Three-index conditions on a few orbitals: HAlB, (5e, 7o)

The model geometry is Cs, with these bond lengths in Å: Al–B 2.14; Al–H 1.62. Angle: H–Al–B 128°. H is the Coulomb Hamiltonian of 5 electrons in the 7 natural orbitals of a ²A″ CASSCF/def2-SVP solution, with 7 inner orbitals (6 a′, 1 a″) kept full. This finite model is defined by its integrals in double precision, and its lower bounds say nothing about the continuum.

Orbitals (Cs labels; main atomic weights):
1 (a′): σ(Al–B); B 2s 49%, Al 3p 20%, Al 3s 19%
2 (a′): nonbonding; B 2s 30%, B 2p 29%, Al 3s 19%
3 (a″): π(Al–B); B 2p 74%, Al 3p 25%
4 (a′): nonbonding; B 2p 43%, Al 3p 40%
5 (a′): B 2p
6 (a″): π*(Al–B); Al 3p 67%, B 2p 26%
7 (a′): σ*(Al–B); Al 3p 38%, B 2p 19%, B 2s 15%, non-valence 13%

The determinant Φ with occupations |2210000⟩ and unpaired spins up lies at −266.8668 hartree. E is H's lowest doublet eigenvalue, in millihartree (mEh) from there, and −E will be called the correlation energy. On which orbitals must T1 and T2′ be imposed to mend the DQG lower bound?

Energy bounds are rounded outwards (lower ones down, upper ones up). The gaps and percentages that follow come from the printed numbers.

⟨H⟩ is linear in the one- and two-electron density matrices (the moments), so its minimum under conditions that every state obeys is a lower bound, here certified in interval arithmetic. The minimizing moments are called the optimum. With annihilators a, occupations n = a†a and their total N, ⟨B†B⟩ ≥ 0 for any linear combination B of monomials aa (D), a†a† (Q) or a†a (G). For aaa (T1) or a†aa (T2), the three-electron terms cancel in ⟨B†B + BB†⟩ ≥ 0. T2′ is ⟨B†B + CC†⟩ ≥ 0, where C is of type a†aa and B adds single annihilators to it. With S_z = S = 1/2, the sum rules are ⟨X(N↑ − 3)⟩ = ⟨X(N↓ − 2)⟩ = ⟨XS₊⟩ = 0 for X = 1 or a†a.

Full CI (240 ²A″ functions) gives a state Ψ with the leading weights |2210000⟩ 0.806, |2012000⟩ 0.100, |2101010⟩ 0.020, |2111000⟩ 0.017, |1110200⟩ 0.0079, |2010200⟩ 0.0072 and occupations 1.948, 1.701, 0.978, 0.263, 0.050, 0.045, 0.016. Another doublet lies only about 28 mEh higher, so an optimum may resemble a mixture of states more than Ψ. Ψ proves E ≤ −93.039 and is numerically exact, so a lower bound's gap to that is its own slack. DQG gives E ≥ −109.56 in 0.9 s, a gap of 16.521 mEh, or 18% of the correlation energy.

Restricted to k orbitals, T1 and T2′ are matrices with one row for each operator, or C(2k,3) + 2k C(2k,2) + 2k rows. The DQG optimum, with (uncertified) occupations 1.917, 1.652, 0.931, 0.326, 0.090, 0.058, 0.026, violates them by over 10⁻⁵ on 6 of the 21 pairs, 25 of the 35 triples and 35 of the 35 quadruples of orbitals. An eigenvalue is the least value of a condition's mean square over B with coefficients of norm 1. Each line below adds the conditions on one of the most violated sets to DQG, or on all sets of a size at once, as separate matrices.
orbitals | rows | lowest eigenvalue | E ≥ | DQG gap closed
{4,5} | 32 | −0.0030 | −109.55 | 0.1%
{3,6} | 32 | −0.0024 | −109.55 | 0.1%
{1,2,4} | 116 | −0.018 | −109.13 | 2.6%
{2,4,5} | 116 | −0.0084 | −109.36 | 1.2%
{1,2,5} | 116 | −0.0064 | −109.46 | 0.6%
{1,2,4,7} | 288 | −0.022 | −107.82 | 11%
{1,2,4,5} | 288 | −0.022 | −107.97 | 9.6%
{1,2,4,6} | 288 | −0.019 | −108.93 | 3.8%
{1,2,3,4} | 288 | −0.019 | −109.07 | 3.0%
all pairs | 672 | – | −109.53 | 0.2%
all triples | 4060 | – | −108.67 | 5.4%

Now grow the best of those quadruples, 1 [σ(Al–B)], 2, 4 [nonbonding] and 7 [σ*(Al–B)], by adding each time the orbital that exposes the lowest eigenvalue. The DQG optimum violates T2′ on the set. Take B₁ = a†₁↓a₄↑a₂↑ and B₂ = a†₁↓a₂↑a₁↑ (braces are anticommutators).
rounded mean of | Ψ | DQG
{B₁†, B₁} = (1−n₁↓)n₂↑n₄↑ + n₁↓(1−n₂↑)(1−n₄↑) = n₁↓ − n₁↓n₂↑ − n₁↓n₄↑ + n₂↑n₄↑ | 0.014 | −0.001
{B₂†, B₂} = n₁↑(1−n₁↓)n₂↑ + (1−n₁↑)n₁↓(1−n₂↑) | 0.007 | −0.002
{B₁†, B₂} = −[(1−n₁↓)n₂↑ − n₁↓(1−n₂↑)]a†₄↑a₁↑ = (n₁↓ − n₂↑)a†₄↑a₁↑ | 0.002 | 0.006
The last column's −0.002 for B₂ is already impossible, and the cross term makes it worse. For B = B₁ − B₂, ⟨B†B + BB†⟩ = −0.001 − 0.002 − 2×0.006 = −0.015, against 0.017 in Ψ. With 288 rows on {1,2,4,7} (1.3 s), E ≥ −107.82: 11% of the DQG gap is closed.

Adding orbital 3, 5 or 6 would expose an eigenvalue of −0.0041, −0.016 or −0.0099, so 5 [B 2p] is next. The previous optimum violates T1 on the enlarged set. Take B₁ = a₅↑a₄↑a₂↑ and B₂ = a₅↑a₄↑a₁↑.
rounded mean of | Ψ | optimum
{B₁†, B₁} = n₂↑n₄↑n₅↑ + (1−n₂↑)(1−n₄↑)(1−n₅↑) = 1 − n₂↑ − n₄↑ − n₅↑ + n₂↑n₄↑ + n₂↑n₅↑ + n₄↑n₅↑ | 0.0100 | 0.0017
{B₂†, B₂} = n₁↑n₄↑n₅↑ + (1−n₁↑)(1−n₄↑)(1−n₅↑) | 0.0053 | 0.0012
{B₁†, B₂} = [n₄↑n₅↑ − (1−n₄↑)(1−n₅↑)]a†₂↑a₁↑ = −(1 − n₄↑ − n₅↑)a†₂↑a₁↑ | 0.0002 | −0.0037
In the last column the cross term's size exceeds the Cauchy–Schwarz limit √(0.0017×0.0012) = 0.0014. For B = B₁ + B₂, ⟨B†B + BB†⟩ = 0.0017 + 0.0012 − 2×0.0037 = −0.0045, against 0.0157 in Ψ.
The previous optimum violates T2′ on the enlarged set. For B = a†₅↓a₅↑a₄↑, {B†, B} = n₄↑n₅↑(1−n₅↓) + (1−n₄↑)(1−n₅↑)n₅↓ = n₅↓ + n₄↑n₅↑ − n₄↑n₅↓ − n₅↑n₅↓ has the mean 0.001 in Ψ, but −0.004 in that optimum. With 580 rows on {1,2,4,5,7} (2.2 s), E ≥ −104.81: 29% of the DQG gap is closed.

Adding orbital 3 or 6 would expose an eigenvalue of −0.018 or −0.011, so 3 [π(Al–B)] is next. The previous optimum violates T2′ on the enlarged set. Take B₁ = a†₂↓a₅↑a₃↑, B₂ = a†₃↓a₅↑a₄↑ and B₃ = a†₅↓a₅↑a₃↑.
rounded mean of | Ψ | optimum
{B₁†, B₁} = (1−n₂↓)n₃↑n₅↑ + n₂↓(1−n₃↑)(1−n₅↑) = n₂↓ − n₂↓n₃↑ − n₂↓n₅↑ + n₃↑n₅↑ | 0.02120 | 0.02318
{B₂†, B₂} = (1−n₃↓)n₄↑n₅↑ + n₃↓(1−n₄↑)(1−n₅↑) | 0.00941 | 0.02205
{B₃†, B₃} = n₃↑n₅↑(1−n₅↓) + (1−n₃↑)(1−n₅↑)n₅↓ | 0.00275 | 0.00136
{B₁†, B₂} = [n₅↑ + (1−n₅↑)]a†₃↑a†₃↓a₄↑a₂↓ = a†₃↑a†₃↓a₄↑a₂↓ | 0.00107 | 0.00513
{B₁†, B₃} = −[n₃↑n₅↑ − (1−n₃↑)(1−n₅↑)]a†₅↓a₂↓ = (1 − n₃↑ − n₅↑)a†₅↓a₂↓ | 0.00052 | 0.00282
{B₂†, B₃} = −[n₅↑ + (1−n₅↑)]a†₄↑a†₅↓a₃↓a₃↑ = −a†₄↑a†₅↓a₃↓a₃↑ | 0.00048 | −0.00476
For B = B₁ − B₂ − 4B₃, the last column gives ⟨B†B + BB†⟩ = 0.02318 + 0.02205 + 16×0.00136 − 2×0.00513 − 8×0.00282 − 8×0.00476 = −0.00391, against 0.07215 in Ψ. With 1,024 rows on {1,2,3,4,5,7} (3.2 s), E ≥ −102.68: 42% of the DQG gap is closed.

Orbital 6 [π*(Al–B)] comes last. The previous optimum violates T1 on the enlarged set. Take B₁ = a₇↑a₆↓a₆↑ and B₂ = a₆↑a₃↑a₁↓.
rounded mean of | Ψ | optimum
{B₁†, B₁} = n₆↑n₆↓n₇↑ + (1−n₆↑)(1−n₆↓)(1−n₇↑) = 1 − n₆↑ − n₆↓ − n₇↑ + n₆↑n₆↓ + n₆↑n₇↑ + n₆↓n₇↑ | 0.9533 | 0.9508
{B₂†, B₂} = n₁↓n₃↑n₆↑ + (1−n₁↓)(1−n₃↑)(1−n₆↑) | 0.0072 | 0.0004
{B₁†, B₂} = [n₆↑ + (1−n₆↑)]a†₆↓a†₇↑a₃↑a₁↓ = a†₆↓a†₇↑a₃↑a₁↓ | 0.0210 | 0.0454
In the last column the cross term's size exceeds the Cauchy–Schwarz limit √(0.9508×0.0004) = 0.0195. For B = B₁ − 14B₂, ⟨B†B + BB†⟩ = 0.9508 + 196×0.0004 − 28×0.0454 = −0.2420, against 1.7765 in Ψ.
The previous optimum violates T2′ on the enlarged set. Take B₁ = a†₃↓a₄↑a₃↑, B₂ = a†₂↓a₆↑a₃↑ and B₃ = a†₃↓a₆↑a₂↑.
rounded mean of | Ψ | optimum
{B₁†, B₁} = n₃↑(1−n₃↓)n₄↑ + (1−n₃↑)n₃↓(1−n₄↑) = n₃↓ − n₃↑n₃↓ + n₃↑n₄↑ − n₃↓n₄↑ | 0.1126 | 0.1172
{B₂†, B₂} = (1−n₂↓)n₃↑n₆↑ + n₂↓(1−n₃↑)(1−n₆↑) | 0.0069 | 0.0249
{B₃†, B₃} = n₂↑(1−n₃↓)n₆↑ + (1−n₂↑)n₃↓(1−n₆↑) | 0.0185 | 0.0139
{B₁†, B₂} = −[n₃↑ + (1−n₃↑)]a†₂↓a†₄↑a₆↑a₃↓ = −a†₂↓a†₄↑a₆↑a₃↓ | 0.0009 | 0.0024
{B₁†, B₃} = [(1−n₃↓) + n₃↓]a†₃↑a†₄↑a₆↑a₂↑ = a†₃↑a†₄↑a₆↑a₂↑ | −0.0370 | −0.0391
{B₂†, B₃} = −[n₆↑ + (1−n₆↑)]a†₃↑a†₃↓a₂↓a₂↑ = −a†₃↑a†₃↓a₂↓a₂↑ | 0.0007 | 0.0084
For B = B₁ − B₂ + 3B₃, the last column gives ⟨B†B + BB†⟩ = 0.1172 + 0.0249 + 9×0.0139 − 2×0.0024 − 6×0.0391 − 6×0.0084 = −0.0226, against 0.0580 in Ψ. With 1,652 rows on {1,2,3,4,5,6,7} (7.0 s), E ≥ −93.895: 95% of the DQG gap is closed, and 0.856 mEh (0.92% of the correlation energy) is left.

Leaving one orbital out loses part of the full gain, from DQG to T1 and T2′ on all orbitals:
orbital | occupation in Ψ | E ≥ | share of the full gain lost
1 [σ(Al–B)] | 1.948 | −106.47 | 80%
2 [nonbonding] | 1.701 | −106.78 | 82%
3 [π(Al–B)] | 0.978 | −103.23 | 60%
4 [nonbonding] | 0.263 | −104.45 | 67%
5 [B 2p] | 0.050 | −101.77 | 50%
6 [π*(Al–B)] | 0.045 | −102.68 | 56%
7 [σ*(Al–B)] | 0.016 | −102.31 | 54%